Orientation of ⁸⁹Y¹²⁷I in 2 kV/cm

Treat ⁸⁹Y¹²⁷I as a rigid linear rotor with B = 1.221 GHz. A static field of 2 kV/cm acts on its dipole of 2.82 D (B3LYP/def2-TZVPPD). The coupling is 0.5034 GHz per D·kV/cm. In units of B, rounded, with constants dropped and nuclear spin ignored,

H = J² − 2.33 cos θ,

where θ is the angle between axis and field. The angular momentum J has projection M = 1 on the field. Bound the lowest energy E in this sector, and its ⟨cos θ⟩. All claims are about this model, not about experiment.

Bounds, including derived ones and the tabulated min U and max U, are rounded outwards (lower ones down, upper ones up). Slacks come from the printed numbers.

Put c = cos θ and write the state's θ dependence as (1 − c²)^(1/2)f(c). Then H takes f to −(1 − c²)f″ + 4cf′ + (2 − 2.33c)f. Dropping the derivatives gives E ≥ −0.33, from c = 1. The field-free state f = 1 has ⟨c⟩ = 0 and ⟨c²⟩ = 0.2, so E ≤ 2.0000.

For f = exp(∫W dc) the local energy is

U = 2 − 2.33c + 4cW − (1 − c²)(W′ + W²),

and Barta's inequalities put E between its least and greatest values on [−1, 1]. The least is concave in W, so finding a good polynomial W is a convex problem.

W = 0.54 gives U = 1.7084 − 0.17c + 0.2916c², with minimum 1.6836 at c = 0.29.

W = 0.5671 − 0.052c gives U ≈ 1.730398 − 0.002622c + 0.058898c² − 0.058978c³ + 0.002704c⁴, with minima 1.73037 at c = 0.02 and 1.73040 at c = 1.

W = 0.57013 − 0.0626c + 0.01025c² gives U ≈ 1.7375518 + 0.0014003c − 0.0035582c² − 0.008597c³ + 0.0155014c⁴ − 0.0012833c⁵ + 0.0001051c⁶, with minima 1.737167 at c = −0.28 and 1.737164 at c = 0.58.

In the table, Ritz's upper bound uses a polynomial f of one degree more than W. Degree 25 gives E ≤ 1.73776442, which is 0.262 below the field-free state's energy. Slack is the distance from min U up to that bound, relative to 0.262. The moments are those of the dual optimum, an uncertified distribution on the lowest points of U.

degree of W | min U | slack | max U | Ritz | ⟨c⟩ | ⟨c²⟩ | time
0 | 1.683 | 21% | 2.17 | 1.7449 | 0.255 | 0.065 | 40 ms
1 | 1.7303 | 2.8% | 1.86 | 1.737815 | 0.225 | 0.205 | 50 ms
2 | 1.73716 | 0.23% | 1.759 | 1.73776455 | 0.219 | 0.223 | 70 ms
3 | 1.737671 | 0.036% | 1.7428 | 1.73776442 | 0.218 | 0.225 | 100 ms
5 | 1.7377631 | 0.00050% | 1.73793 | 1.73776442 | 0.218 | 0.225 | 100 ms

The state of degree 25 has ⟨c⟩ = 0.218 and ⟨c²⟩ = 0.225. Altogether 1.7377631 ≤ E ≤ 1.73776442, or about 2.122 GHz for ⁸⁹Y¹²⁷I. Ritz's bound is at least as close as Barta's in every row. The constant W = 2.33/4 would make U flat, and the bound exact, if the cos²θ coupling were W² ≈ 0.339 in place of 0.

E is concave in the coupling x = 2.33 of cos θ, with slope −⟨cos θ⟩. Lower bounds on either side (each from its own W), with the Ritz bound at x (rounded up), therefore enclose the slope. W of degree 0 gives E ≥ 1.89 at x = 1.33 and E ≥ 1.38 at 3.33, so (1.89 − 1.74)/1 ≤ ⟨cos θ⟩ ≤ (1.74 − 1.38)/1, or 0.15 ≤ ⟨cos θ⟩ ≤ 0.36. W of degree 1 gives E ≥ 1.793 at x = 2.03 and E ≥ 1.658 at 2.63, so (1.793 − 1.738)/0.3 ≤ ⟨cos θ⟩ ≤ (1.738 − 1.658)/0.3, or 0.183 ≤ ⟨cos θ⟩ ≤ 0.267. W of degree 5 gives E ≥ 1.739937 at x = 2.32 and E ≥ 1.73558 at 2.34, so (1.739937 − 1.737765)/0.01 ≤ ⟨cos θ⟩ ≤ (1.737765 − 1.73558)/0.01, or 0.2172 ≤ ⟨cos θ⟩ ≤ 0.2185. The mean dipole of ⁸⁹Y¹²⁷I along the field is between 0.6125 and 0.6162 D.

Gaps and ratios use the printed bounds unless stated. Intermediate decimals and uncertified values are each rounded from full precision. The final lower bound is the table's at degree 5.